Temple and Schur bounds for Cr₄ as a square with coupled diagonals

All 4 sites are Cr³⁺ (s = 3/2). H = Σ J Sᵢ·Sⱼ over 6 bonds (model values, cm⁻¹):
J = 16 on 1–2
J = 10 on 1–3, 2–4
J = 8 on 2–3, 3–4
J = 4 on 1–4
Bound E(S), the lowest energy of total spin S, and find the ground state's spin.

Bounds are rounded outwards (lower ones down, upper ones up), and the terms of Schur's sum are rounded up. Errors and differences come from the printed numbers.

With S(…) summing spins, H is H₀ = 4 S₁·S₄ + 10 S(1,4)·S₂ + 8 S(1,2,4)·S₃ plus V = 6 S₁·S₂ + 2 S₁·S₃. If S(1,4) and S(1,2,4) have spins a and b, H₀ has Kambe's levels ε = −3 a(a+1) + b(b+1) + 4 S(S+1) − 48.75. Piece by piece,
  2 S₁·S(2,3) ≥ −2×(3/2)×(3 + 1) = −12
  4 S₁·S₂ ≥ −4×(3/2)×(3/2 + 1) = −15
Pairs in several pieces get their full J: 4 + 2 = 6 on 1–2. So V ≥ −12 − 15 = −27.

By Weyl, a sector's nth level is at least its nth ε − 27; ρ is this bound for n = 2. Its first Kambe state has ⟨H⟩ = η ≥ E, where each bond of V adds J × projection factors × the dot product of the groups it joins. V's squared elements w to other states follow from 6j symbols, and only nonzero ones are listed. Temple gives E ≥ η − Σw/(ρ − η) if η < ρ. The Schur complement gives E ≥ L if L < ρ and Σ w/(ε − 27 − L) ≤ η − L.

S = 0, 4 multiplets: (a, b) = (3, 3/2) at ε = −81, (2, 3/2) at −63, (1, 3/2) at −51, (0, 3/2) at −45.
  η = −81 + 6×(1/2)×(−6) + 2×(4/5)×(−15/4) = −105, and ρ = −90.
  To (2, 3/2) at −63: w = (6 − 2)²×63/80 = 12.6
  Temple: E ≥ −105 − 12.6/15 ≥ −105.840.
  Schur: L = −105.798 works, as 12.6/15.798 ≤ 0.7976 ≤ 0.798.

S = 1, 9 multiplets: (a, b) = (3, 3/2) at ε = −73, (3, 5/2) at −68, (2, 1/2) at −58, (2, 3/2) at −55, …
  η = −73 + 6×(1/2)×(−6) + 2×(4/5)×(−11/4) = −95.4, and ρ = −95.
  To (3, 5/2) at −68: w = 2²×9/25 = 1.44
  To (2, 1/2) at −58: w = 2²×7/8 = 3.5
  To (2, 3/2) at −55: w = (15×6 − 11×2)²×7/2000 = 16.184
  To (2, 5/2) at −50: w = 2²×9/1000 = 0.036
  Temple: E ≥ −95.4 − 21.16/0.4 ≥ −148.300, worse than Weyl's −100.
  Schur: L = −97.352 works, as 1.44/2.352 + 3.5/12.352 + 16.184/15.352 + 0.036/20.352 ≤ 0.6123 + 0.2834 + 1.0542 + 0.0018 = 1.9517 ≤ 1.952.

Diagonalization certifies −105.42504 ≤ E(0) ≤ −105.42503. Errors from that upper end, relative to η − E ≈ −105 + 105.42503 = 0.42503, with Schur and Ritz keeping the lowest Kambe states exactly:
  Weyl: ≥ −108 (606%)
  Temple: ≥ −105.840 (97.6%)
  1 state: ≥ −105.798 (88%), ≤ −105 (100%)
  2 states: ≥ −105.4340 (2.1%), ≤ −105.414 (2.6%)
  3 states: ≥ −105.42527 (0.056%), ≤ −105.42476 (0.064%)
Second-order perturbation theory, −105 − 12.6/18 ≈ −105.700, is too low by 65% of η − E.

For other spins Weyl gives E(2) ≥ −84 from (3, 3/2), E(3) ≥ −60 from (3, 3/2), E(4) ≥ −23 from (3, 5/2), and no less for the rest. So S = 0 is lowest, by between −97.352 + 105.42503 = 8.07303 and −95.4 + 105.42504 = 10.02504 cm⁻¹.